# Onsager's bound, improved by the squares of the random-phase approximation: 8 electrons in 6 orbitals of nitrosyl chloride with its O–N bond stretched to 1.50 Å

Nitrosyl chloride (ClNO, SMILES O=NCl), with its O–N bond stretched from 1.16 to 1.50 Å. Bond lengths in Å: N–Cl 1.79. We keep 8 electrons in 6 localized RHF/6-31G* orbitals, and freeze the other 24. Filled in the mean field: 1 = sp(N), 2 = σ(N–Cl), 3 = π(O–N), 4 = p(Cl). Empty: 5 = π*(O–N), 6 = σ*(N–Cl).

H = Σ h_pq E_pq + ½ Σ (pq|rs) (E_pq E_rs − δ_qr E_ps), where E_pq = a†_p↑ a_q↑ + a†_p↓ a_q↓. It is defined by these rounded integrals, in millihartree, with h_pq = h_qp and (pq|rs) = (qp|rs) = (rs|pq). Any others are zero.
h11 = −3878, h22 = −3845, h33 = −2942, h44 = −2821, h55 = −3215, h66 = −3181, h12 = −273, h16 = −91, h26 = −378, h34 = −146, h35 = 477, h45 = 150
(11|11) = 802, (11|22) = 476, (11|33) = 397, (11|44) = 268, (11|55) = 555, (11|66) = 495, (22|22) = 630, (22|33) = 334, (22|44) = 417, (22|55) = 432, (22|66) = 550, (33|33) = 557, (33|44) = 222, (33|55) = 498, (33|66) = 334, (44|44) = 510, (44|55) = 269, (44|66) = 396, (55|55) = 561, (55|66) = 435, (66|66) = 531
(12|12) = 33, (13|13) = 30, (14|14) = 3, (15|15) = 79, (16|16) = 53, (23|23) = 8, (24|24) = 24, (25|25) = 17, (26|26) = 159, (34|34) = 8, (35|35) = 178, (36|36) = 7, (45|45) = 27, (46|46) = 19, (56|56) = 19
(11|12) = −2, (11|16) = −31, (11|26) = 174, (11|34) = 37, (11|35) = −166, (11|45) = −63, (22|12) = 49, (22|16) = 52, (22|26) = 51, (22|34) = 26, (22|35) = −106, (22|45) = −11, (33|12) = 2, (33|16) = −14, (33|26) = 87, (33|34) = −10, (33|35) = 88, (33|45) = −57, (44|12) = 13, (44|16) = 34, (44|26) = −84, (44|34) = 1, (44|35) = −42, (44|45) = 55, (55|12) = 15, (55|16) = −2, (55|26) = 132, (55|34) = 15, (55|35) = −49, (55|45) = −62, (66|12) = 28, (66|16) = 30, (66|26) = 63, (66|34) = 21, (66|35) = −104, (66|45) = −9
(12|16) = 39, (12|26) = 17, (12|34) = 4, (12|35) = −11, (12|45) = −4, (13|14) = 9, (13|15) = −48, (13|23) = 6, (13|24) = 7, (13|25) = −9, (13|36) = 3, (13|56) = −8, (14|15) = −15, (14|23) = 3, (14|24) = 2, (14|25) = −4, (14|36) = 2, (14|46) = 2, (14|56) = −3, (15|23) = −10, (15|24) = −12, (15|25) = 16, (15|36) = −6, (15|46) = −1, (15|56) = 13, (16|26) = −4, (16|34) = 2, (16|35) = −7, (16|45) = 5, (23|24) = 7, (23|25) = −11, (23|36) = 6, (23|56) = −11, (24|25) = −7, (24|36) = 4, (24|46) = −17, (24|56) = −11, (25|36) = −9, (25|46) = −4, (25|56) = 16, (26|34) = 15, (26|35) = −52, (26|45) = −49, (34|35) = −34, (34|45) = −5, (35|45) = 5, (36|46) = 2, (36|56) = −10, (46|56) = 1

Proved bounds are rounded outwards, the gaps between them come from the printed numbers, and a number after “at most” is rounded up. Means, estimates and other approximate numbers below are rounded one at a time, so a list of them can miss its exact total in the last digit, and one that shows as zero may just be small. The bounds and gains that are used to compare choices come from unrounded coefficients, so a proof with rounded ones can differ from them. Choices that are combined are tuned again together, so their gains do not simply add.

The aim is to bound the lowest energy E of 8 electrons from below, by writing H as nonnegative operators plus a one-electron operator. Write E12 for E_pq with p = 1 and q = 2, n1 = E11, T12 = E12 + E21 and |A|² = A†A.

## The repulsion as a sum of squares

Measure the densities from their mean-field values: δn1 = n1 − 2, δn2 = n2 − 2, δn3 = n3 − 2, δn4 = n4 − 2, δn5 = n5 and δn6 = n6. Let X_pq be δn_p for p = q and T_pq for p < q, and W = ½ Σ (pq|rs) X_pq X_rs, summed over p ≤ q and r ≤ s. Then H − W = Σ h_pq E_pq + J − S. Here J is the mean field's Hartree potential less its Hartree energy, and S = ½ Σ (pr|rq) E_pq is the self-interaction:
J = −13454 + 3886 n1 + 3714 n2 + 3020 n3 + 2834 n4 + 3508 n5 + 3550 n6 + 124 T12 + 82 T16 + 456 T26 + 108 T34 − 452 T35 − 152 T45
S = 500 n1 + 435.5 n2 + 394 n3 + 295.5 n4 + 440.5 n5 + 394 n6 + 33.5 T12 + 17 T16 + 79 T26 + 7 T34 − 17.5 T35 − 31 T45

With exact Coulomb integrals W would be a sum of squares, but with these rounded ones, completing squares in the order δn1, δn2, δn3, δn4, δn5, δn6, T12, T13, T14, T15, T16, T23 gives the last of them the weight −1.0. A numerical search for a cheap repair leads us to add 0.5 T14² + 0.5 T23² + 0.5 T24² + 0.5 T45² to W, and take it off again with T14² ≤ 8 − 2 n1 − 2 n4, T23² ≤ 8 − 2 n2 − 2 n3, T24² ≤ 8 − 2 n2 − 2 n4 and T45² ≤ 4. These hold because T_pq² is at most 0, 1, 4, 1 and 0 when orbitals p and q hold 0, 1, 2, 3 and 4 electrons.

Completing the square in each X in turn (a Cholesky factorization) writes W as a sum of squares of Hermitian operators, whose weights are all positive: δn1 401, δn2 174, δn3 166, δn4 114, δn5 17, δn6 14, T12 10, T13 15, T14 0.65, T15 0.96, T16 1.6, T23 3.3, T24 9.0, T25 1.2, T26 13, T34 0.87, T35 3.5, T36 0.98, T45 0.35, T46 0.25, T56 0.22. Dropping W, as Onsager did, leaves
H ≥ −13468 − 491 n1 − 564.5 n2 − 315 n3 − 280.5 n4 − 147.5 n5 − 25 n6 − 182.5 T12 − 26 T16 − T26 − 45 T34 + 42.5 T35 + 29 T45
A one-electron operator is least when the lowest eigenvectors of its matrix are filled with two electrons each. Its eigenvalues, rounded down, are −714.4, −358.5, −342.8, −249.6, −135 and −23.4, so E ≥ −13468 − 2·714.4 − 2·358.5 − 2·342.8 − 2·249.6 = −16798.6. Here and below, weights and slacks are shown rounded, but the weights' signs and the bounds on the eigenvalues were checked in exact arithmetic.

## A trial state

H is small enough to diagonalize numerically, so we use the ground state and its energy to choose a short trial state, allowing up to seven configurations and 26 determinants in all. For an upper bound, mix these configurations, where |22↑2↓0⟩ means a†_1↑ a†_1↓ a†_2↑ a†_2↓ a†_3↑ a†_4↑ a†_4↓ a†_5↓ acting on the vacuum, and so on:
φ1 = |222200⟩
φ2 = |220220⟩
φ3 = |202202⟩
φ4 = |22↑2↓0⟩ − |22↓2↑0⟩
φ5 = |2↑2↑↓↓⟩ − |2↑2↓↑↓⟩ − |2↓2↑↓↑⟩ + |2↓2↓↑↑⟩
φ6 = |2↑↑2↓↓⟩ − 2|2↑↓2↑↓⟩ + |2↑↓2↓↑⟩ + |2↓↑2↑↓⟩ − 2|2↓↑2↓↑⟩ + |2↓↓2↑↑⟩
φ7 = |200222⟩
The determinant |222200⟩ has the energy −2·3878 − 2·3845 − 2·2942 − 2·2821 + 802 + 630 + 557 + 510 + 4·476 + 4·397 + 4·268 + 4·334 + 4·417 + 4·222 − 2·33 − 2·30 − 2·3 − 2·8 − 2·24 − 2·8 = −16229. By the Slater–Condon rules, the lower triangle of ⟨φi|H + 16229|φj⟩ is
φ1: 0
φ2: 178, 516
φ3: 159, 0, 1193
φ4: 2, −272, 0, 750
φ5: −188, 0, −174, −60, 4218
φ6: −312, −246, −246, 264, 270, 11376
φ7: 0, 159, 178, 0, 0, −312, 1715
Take ψ = 100 φ1 − 34 φ2 − 12 φ3 − 11 φ4 + 3 φ5 + 2 φ6 + 5 φ7. Then ⟨ψ|H + 16229|ψ⟩ = −1080361 and ⟨ψ|ψ⟩ = 11651, so E ≤ −16229 − 1080361/11651 ≤ −16321.7.

## Where the slack is

Dropping W treats every X as if it could stay at zero. But in |222200⟩ a transition density T_ia, from an orbital i to an emptier orbital a, has ⟨T_ia²⟩ = n_i − n_a, so the loss should be near ½ Σ (n_i − n_a)(ia|ia) = 79 + 53 + 17 + 159 + 178 + 7 + 27 + 19 = 539. The bounds are in fact about 476.9 apart, of which ⟨W⟩ in ψ is 399.2, and 76.4 is the one-electron operator's mean in ψ above its minimum. Making W positive costs 1.3.

## Squares that nearly vanish on the ground state

The de-excitation E_ia gives zero on the mean-field state, so a square built around it wastes little. With a little T_ia added, w E_ia + c T_ia = (w + c) E_ia + c E_ai has the form of an annihilation operator of the random-phase approximation. For any C = Σ c_pq X_pq and w > 0,
|w E_ia + C|²/w = w E_ai E_ia + ½ (T_ia C + C T_ia) + C²/w + ½ [E_ai − E_ia, C].
The two middle terms come out of W. The commutator is a one-electron operator, by [E_pq, E_rs] = δ_qr E_ps − δ_ps E_rq. The first term has to be paid for by the gap between the two orbitals' levels, which are the coefficients of n_i and n_a in the bound on H above. The operator E_ai E_ia is at most 2, and vanishes if a is empty or i is full, so for any split w = u + v with u, v ≥ 0,
2u (2 − n_i) + 2v n_a − w E_ai E_ia ≥ 0.
Subtracting this from H raises level i by 2u and lowers level a by 2v. For an estimate take C = c T_ia alone. It uses up the term ½ K T_ia² of W, where K = (ia|ia), when c + c²/w = K/2, and its commutator c (n_a − n_i) then gains c for each electron that i has more than a. The levels meet when 2w + 2c reaches their gap Δ, which gives c = KΔ/(2K + 2Δ).

| excitation i → a | K | Δ | c | w | estimated gain |
| --- | --- | --- | --- | --- | --- |
| 1 → 5 | 79 | 343.5 | 32 | 140 | 64 |
| 1 → 6 | 53 | 466 | 24 | 209 | 48 |
| 2 → 5 | 17 | 417 | 8.2 | 200 | 16 |
| 2 → 6 | 159 | 539.5 | 61.4 | 208 | 123 |
| 3 → 5 | 178 | 167.5 | 43 | 41 | 86 |
| 3 → 6 | 7 | 290 | 3.4 | 142 | 7 |
| 4 → 5 | 27 | 133 | 11.2 | 55 | 22 |
| 4 → 6 | 19 | 255.5 | 9 | 119 | 18 |

Excitations that share an orbital have to share its distance from the Fermi level, so begin with the best set that share none, leaving out any that gains under a tenth as much as the largest. That is 2 → 6 and 3 → 5, for an estimated gain of 209. Once T_ia² is used up, W can stay positive only if its other terms with T_ia go too. So each further X_pq enters C with about (ia|pq)/(1 + 2c/w), less whatever any other squares already take of that coupling. Since all the levels have to fit around one Fermi level, we take w and its split into u and v from a numerical optimization of every coefficient, and then tune them to suit this rule for C.

For 2 → 6 take u = 110 and v = 11:
440 − 220 n2 + 22 n6 − 121 E62E26 ≥ 0
|121 E26 + C26|²/121 ≥ 0, with C26 = 54.3 T26 + 85 δn1 + 22.1 δn2 + 50.8 δn3 − 46.9 δn4 + 68.2 δn5 + 28.6 δn6 + 8.6 T12 − 2.5 T16 + 6.4 T34 − 18.3 T35 − 26 T45
½ [E62 − E26, C26] = −54.3 n2 + 54.3 n6 + 1.25 T12 + 4.3 T16 − 3.25 T26

For 3 → 5 take u = 34 and v = 0:
136 − 68 n3 − 34 E53E35 ≥ 0
|34 E35 + C35|²/34 ≥ 0, with C35 = 39.7 T35 − 42 δn1 − 29.7 δn2 + 31 δn3 − 16.8 δn4 − 8.5 δn5 − 28.6 δn6 − 2.5 T12 − 2.3 T16 − 5.2 T26 − 9.6 T34 − 0.9 T45
½ [E53 − E35, C35] = −39.7 n3 + 39.7 n5 + 0.45 T34 + 19.75 T35 − 4.8 T45

Subtract all these nonnegative operators from H. An exact Cholesky factorization confirms that what remains of W is still a sum of squares. Its terms in the T_ia² are roughly
40 T15² + 26 T16² + 8.5 T25² + 0.037 T26² + 0.18 T35² + 3.5 T36² + 8.4 T45² + 9.5 T46²
Dropping it leaves
H ≥ −14044 − 491 n1 − 290.2 n2 − 207.3 n3 − 280.5 n4 − 187.2 n5 − 101.3 n6 − 183.75 T12 − 30.3 T16 + 2.25 T26 − 45.45 T34 + 22.75 T35 + 33.8 T45
Its eigenvalues, rounded down, are −601.3, −315, −188, −184.8, −172.2 and −96.5, so E ≥ −14044 − 2·601.3 − 2·315 − 2·188 − 2·184.8 = −16622.2.

The lower bound is at most 300.5 below the upper bound. Evaluating each nonnegative part in ψ shows where that slack lies.

| part | slack |
| --- | --- |
| the bound on E62E26 | 3.8 |
| the square for 2 → 6 | 21.4 |
| the bound on E53E35 | 7.0 |
| the square for 3 → 5 | 35.1 |
| making W positive | 1.3 |
| what remains of W | 185.5 |
| the one-electron part | 46.5 |
| rounding of the total and of the rows above | −0.1 |

## What to add next

- A square for another excitation takes its exchange integral out of W, but competes for the same gaps.
- The bound on E_ai E_ia is loose when both electrons have moved from i to a. Squares of pair operators can put that slack to use. A plain square leaves a loss of K − 2c = K²/(K + Δ), which is roughly twice the pair's true correlation energy, so they should win back about half of that.
- Any sum q of the δn is an integer, so q(q + 1) ≥ 0 and q(q − 1) ≥ 0. Subtracting a multiple of the first spends some of W to lower those orbitals' levels, and of the second to raise them, which can leave more room for u and v.
- A leftover term in T_ia lets the one-electron part mix i and a without paying any repulsion. Centring the squares on another density adds that density's potential, which can cancel the term.

With every coefficient optimized numerically, the inequalities used so far would give about −16618.8. The table has a selection of candidates. Of the other excitations, we try only the five with the largest estimated gains. The last column is how much each candidate would add to that, optimized in the same way (computed, not proved).

| candidate | evidence | gain |
| --- | --- | --- |
| a square for 1 → 5 | what remains of W's T15² term is 70 in ψ, and level 5 is now 304 above level 1 | 13.7 |
| a square for 1 → 6 | what remains of W's T16² term is 52 in ψ, and level 6 is now 390 above level 1 | 45.1 |
| a square for 2 → 5 | what remains of W's T25² term is 15 in ψ, and level 5 is now 103 above level 2 | 1.7 |
| a square for 4 → 5 | what remains of W's T45² term is 15 in ψ, and level 5 is now 93 above level 4 | 7.3 |
| a square for 4 → 6 | what remains of W's T46² term is 19 in ψ, and level 6 is now 179 above level 4 | 8.9 |
| pair squares for 2 → 6 | ½ K²/(K + Δ) ≈ 18.1 | 13.8 |
| pair squares for 3 → 5 | ½ K²/(K + Δ) ≈ 45.9 | 19.8 |
| a downward shift of levels 3 and 5 | now at −207 and −187 | 0.0 |
| an upward shift of levels 3 and 5 | now at −207 and −187 | 0.5 |
| new centres | T35 has the coefficient 23, and level 5 is now 20 above level 3 | 32.5 |

Go through the best candidates in order of gain, keeping each that still adds enough to those already kept, up to three now and two more in a second and last round. What counts as enough is set afresh in each round, from its best gain and the distance to the upper bound. Take a square for 1 → 6, new centres and pair squares for 3 → 5, for a bound of about −16535.5.

After that the others would add: a square for 1 → 5, 27.2; a square for 2 → 5, 6.1; a square for 4 → 5, 16.0; a square for 4 → 6, 9.6; pair squares for 2 → 6, 14.2; a downward shift of levels 3 and 5, 0.0; an upward shift of levels 3 and 5, 1.1.

Take a square for 1 → 5 as well, for a bound of about −16508.3.

## The improved proof

Start again from Onsager's form of H, with new weights and with operators D in place of the C. The weights are found as before, and the D follow the same rule as the C. With that rule and the rounding, the proof can fall short of the optimized bound.

With the pair operator P_p = a_p↓ a_p↑, the bound on E_ai E_ia still holds after subtracting 2u |P_i†|² + 2v |P_a|². Put in their place 2u |P_i† + t P_a†|² + 2v |P_a + t P_i|², which nearly vanish if −t is near the amplitude for moving the pair from i to a. Since 2 (P_a†P_i + P_i†P_a) = T_ia² − 2 E_ai E_ia + n_a − n_i, 2|P_i|² ≤ n_i and 2|P_a†|² ≤ 2 − n_a, that gives
2u (2 − n_i) + 2v n_a + ½ s (T_ia² + n_a − n_i) + u t² (2 − n_a) + v t² n_i − w E_ai E_ia ≥ 0,
where s = 2 (u + v) t and w = u + v + s. We round u t² and v t² up.

For 2 → 6 take u = 76 and v = 19:
304 − 152 n2 + 38 n6 − 95 E62E26 ≥ 0
|95 E26 + D26|²/95 ≥ 0, with D26 = 50.8 T26 + 75.3 δn1 + 19.3 δn2 + 47.9 δn3 − 43.5 δn4 + 62 δn5 + 25.1 δn6 + 8.1 T12 − 1.6 T16 + 5.4 T34 − 14.9 T35 − 23.7 T45
½ [E62 − E26, D26] = −50.8 n2 + 50.8 n6 + 0.8 T12 + 4.05 T16 − 2.9 T26

For 3 → 5 take u = 28, v = 0 and s = 24, so that t ≈ 0.43:
122.4 − 68 n3 + 6.8 n5 + 12 T35² − 52 E53E35 ≥ 0
|52 E35 + D35|²/52 ≥ 0, with D35 = 41.4 T35 − 55.3 δn1 − 37.8 δn2 + 39.6 δn3 − 21 δn4 − 11.4 δn5 − 36.6 δn6 − 2.7 T12 − 1.9 T16 − 8.2 T26 − 12.4 T34 − 0.9 T45
½ [E53 − E35, D35] = −41.4 n3 + 41.4 n5 + 0.45 T34 + 25.5 T35 − 6.2 T45

For 1 → 6 take u = 7 and v = 28:
28 − 14 n1 + 56 n6 − 35 E61E16 ≥ 0
|35 E16 + D16|²/35 ≥ 0, with D16 = 17.5 T16 − 16.2 δn1 + 24.9 δn2 − 4.7 δn3 + 15.4 δn4 − 0.3 δn5 + 14.1 δn6 + 19.5 T12 − 0.6 T26 + 0.6 T34 − 1.3 T35 + 2.1 T45
½ [E61 − E16, D16] = −17.5 n1 + 17.5 n6 + 0.3 T12 − 15.15 T16 + 9.75 T26

For 1 → 5 take u = 37 and v = 0:
148 − 74 n1 − 37 E51E15 ≥ 0
|37 E15 + D15|²/37 ≥ 0, with D15 = 23.9 T15 − 20.9 T13 − 6.5 T14 − 4.4 T23 − 5.2 T24 + 7 T25 − 2.6 T36 − 0.4 T46 + 5.7 T56
½ [E51 − E15, D15] = −23.9 n1 + 23.9 n5 − 3.5 T12 − 2.85 T16 − 10.45 T35 − 3.25 T45

To recentre, replace each X by X − x in the D and in what remains of W, and each E_ia in its square by E_ia − x_ia/2. These squares stay nonnegative, and the commutators don't change. The x are tuned numerically along with the weights, and x_ia tends to have the opposite sign to the leftover coefficient of T_ia:
−0.12 for δn1, −0.12 for δn2, −0.28 for δn3, −0.08 for δn4, 0.48 for δn5, 0.12 for δn6, 0.26 for T12, 0.1 for T16, −0.22 for T26, 0.14 for T34, 0.02 for T35, −0.54 for T45
The old squares minus the new ones is linear in the X, and joins the one-electron part. It is Σ (pq|rs) x_pq (X_rs − ½ x_rs) + ½ Σ (w − 2s) x_ia (T_ia − ½ x_ia), plus 2ε x_pq (T_pq − ½ x_pq) for each term ε T_pq² that was added to W. That comes to
−166.244 + 33.82 n1 + 27.94 n2 + 28.8 n3 − 13.66 n4 + 51.34 n5 + 24.06 n6 + 14.56 T12 + 16.83 T16 + 12.39 T26 + 5.96 T34 − 20.62 T35 − 15.88 T45

Subtract all these nonnegative operators from H. An exact Cholesky factorization confirms that what remains of W is still a sum of squares. Its terms in the T_ia² are roughly
0.16 T15² + 0.15 T16² + 7.2 T25² + 0.23 T26² + 0.25 T35² + 3.3 T36² + 7.9 T45² + 9.5 T46²
Dropping it leaves
H ≥ −14236.644 − 327.78 n1 − 333.76 n2 − 176.8 n3 − 294.16 n4 − 168.26 n5 − 163.24 n6 − 165.54 T12 + 4.78 T16 + 4.54 T26 − 39.49 T34 + 6.83 T35 + 22.57 T45
Its eigenvalues, rounded down, are −496.5, −310.2, −165.3, −164.8, −164.4 and −163.1, so E ≥ −14236.644 − 2·496.5 − 2·310.2 − 2·165.3 − 2·164.8 = −16510.244.

The lower bound is at most 188.6 below the upper bound. Evaluating each nonnegative part in ψ shows where that slack lies.

| part | slack |
| --- | --- |
| the bound on E62E26 | 3.0 |
| the square for 2 → 6 | 26.3 |
| the bound on E53E35 | 0.7 |
| the square for 3 → 5 | 20.7 |
| the bound on E61E16 | 2.0 |
| the square for 1 → 6 | 20.1 |
| the bound on E51E15 | 0.0 |
| the square for 1 → 5 | 29.4 |
| making W positive | 1.3 |
| what remains of W | 69.5 |
| the one-electron part | 15.5 |
| rounding of the total and of the rows above | 0.1 |

## Result

So, rounding outwards, −16510.3 ≤ E ≤ −16321.7 is proved for this Hamiltonian. The window is 188.6 millihartree wide, against the 92.7 by which the upper bound lies below the mean-field determinant. Diagonalizing in floating point gives E ≈ −16332.3, which isn't part of the proof.